An electron in a disc with a magnetic field: local-energy bounds

In effective atomic units, H = ½(−i∇ + A)² acts in the 2D continuum region r < 3, with ψ = 0 at r = 3. The vector potential A_φ = 0.25r describes a uniform field B = 0.5. States go as e^(imφ). Bound E, the lowest level with m = 0, from both sides. Levels are counted within that sector.

Bounds, including intermediate ones, are rounded outwards (lower ones down, upper ones up). Gaps and shortfalls come from the printed numbers.

Here ½(m/r + A_φ)² = 0.03125r². Since 0.03125r² ≥ 0, and the lowest level without it is at least 0.3212, E ≥ 0.3212.

Put r = 3x and write the radial function as f(x). On 0 < x < 1,
  Hf = [−16x f″ − 16f′ + 81x³ f]/(288x).
The boundary condition is f(1) = 0. If f > 0 inside, E lies between the extremes of the local energy e = Hf/f (Barta). For e to stay finite, f needs f′(0) = 0 and f″(1) = −f′(1).

Degree 3 allows:
  f = (1 − x)(5 + 5x − 4x²) = 5 − 9x² + 4x³,
  f′ = −18x + 12x²,
  f″ = −18 + 24x,
  288x·Hf = 576x − 576x² + 405x³ − 729x⁵ + 324x⁶,
  e = (64 + 45x² + 45x³ − 36x⁴)/(160 + 160x − 128x²).
Expand both polynomials in x^j(1 − x)^(4 − j):
j | numerator | denominator | ratio
0 | 64 | 160 | 0.400
1 | 256 | 800 | 0.320
2 | 429 | 1312 | 0.327
3 | 391 | 864 | 0.453
4 | 118 | 192 | 0.615
The denominators are positive, so f has no other zero and e is a weighted mean of the ratios. Rows 1 and 4 prove 0.320 ≤ E ≤ 0.615.

Degree 6 does better:
  f = (1 − x)(11 + 11x − 7x² − 10x³ + 8x⁴ − x⁵) = 11 − 18x² − 3x³ + 18x⁴ − 9x⁵ + x⁶,
  f′ = −36x − 9x² + 72x³ − 45x⁴ + 6x⁵,
  f″ = −36 − 18x + 216x² − 180x³ + 30x⁴,
  288x·Hf = 1152x + 432x² − 3717x³ + 3600x⁴ − 2034x⁵ − 243x⁶ + 1458x⁷ − 729x⁸ + 81x⁹,
  e = (128 + 176x − 237x² + 163x³ − 63x⁴ − 90x⁵ + 72x⁶ − 9x⁷)/(352 + 352x − 224x² − 320x³ + 256x⁴ − 32x⁵).
Expand both polynomials in x^j(1 − x)^(7 − j):
j | numerator | denominator | ratio
0 | 128 | 352 | 0.3636
1 | 1072 | 2816 | 0.3807
2 | 3507 | 9280 | 0.3779
3 | 6098 | 16160 | 0.3774
4 | 6219 | 16096 | 0.3864
5 | 3657 | 9248 | 0.3954
6 | 1122 | 2880 | 0.3896
7 | 140 | 384 | 0.3646
Rows 0 and 5, rounded outwards, prove 0.3636 ≤ E ≤ 0.3955. Subdivision sharpens that to 0.3636 ≤ E ≤ 0.3873, with e least at x = 0.

The next level in the sector is Δ ≈ 1.40 higher. Polynomials fitted to flatten e about a numerical solution's energy, checked exactly, give:
degree | lower | upper | gap/Δ | seconds
5 | 0.370 | 0.392 | 0.016 | 0.008
7 | 0.38039 | 0.38139 | 7.1e-4 | 0.01
9 | 0.380872 | 0.380895 | 1.6e-5 | 0.02
11 | 0.38088282 | 0.38088331 | 3.5e-7 | 0.02

At E ≈ 0.3809 the eigenfunction's series begins 1 − 1.71x² + 1.05x⁴, and f/11 begins 1 − 1.64x² − 0.273x³ + 1.64x⁴ − 0.818x⁵. The printed f of degree 6 has ⟨r⟩ ≈ 1.235, against 1.232 for the eigenfunction (both uncertified). Its bounds are 0.017 Δ apart, while its mean energy is only 8.3e-6 Δ above E (from unrounded values). The comparison bound falls short of the best upper bound by 0.043 Δ (potential's minimum).

The sector's lowest level of H + gr² is concave in g, with slope ⟨r²⟩. Local-energy bounds put it above 0.3827343 at g = 0.001, above 0.3790283 at g = −0.001 and below 0.3808831 at g = 0. The two chords give 1.8512 ≤ ⟨r²⟩ ≤ 1.8548.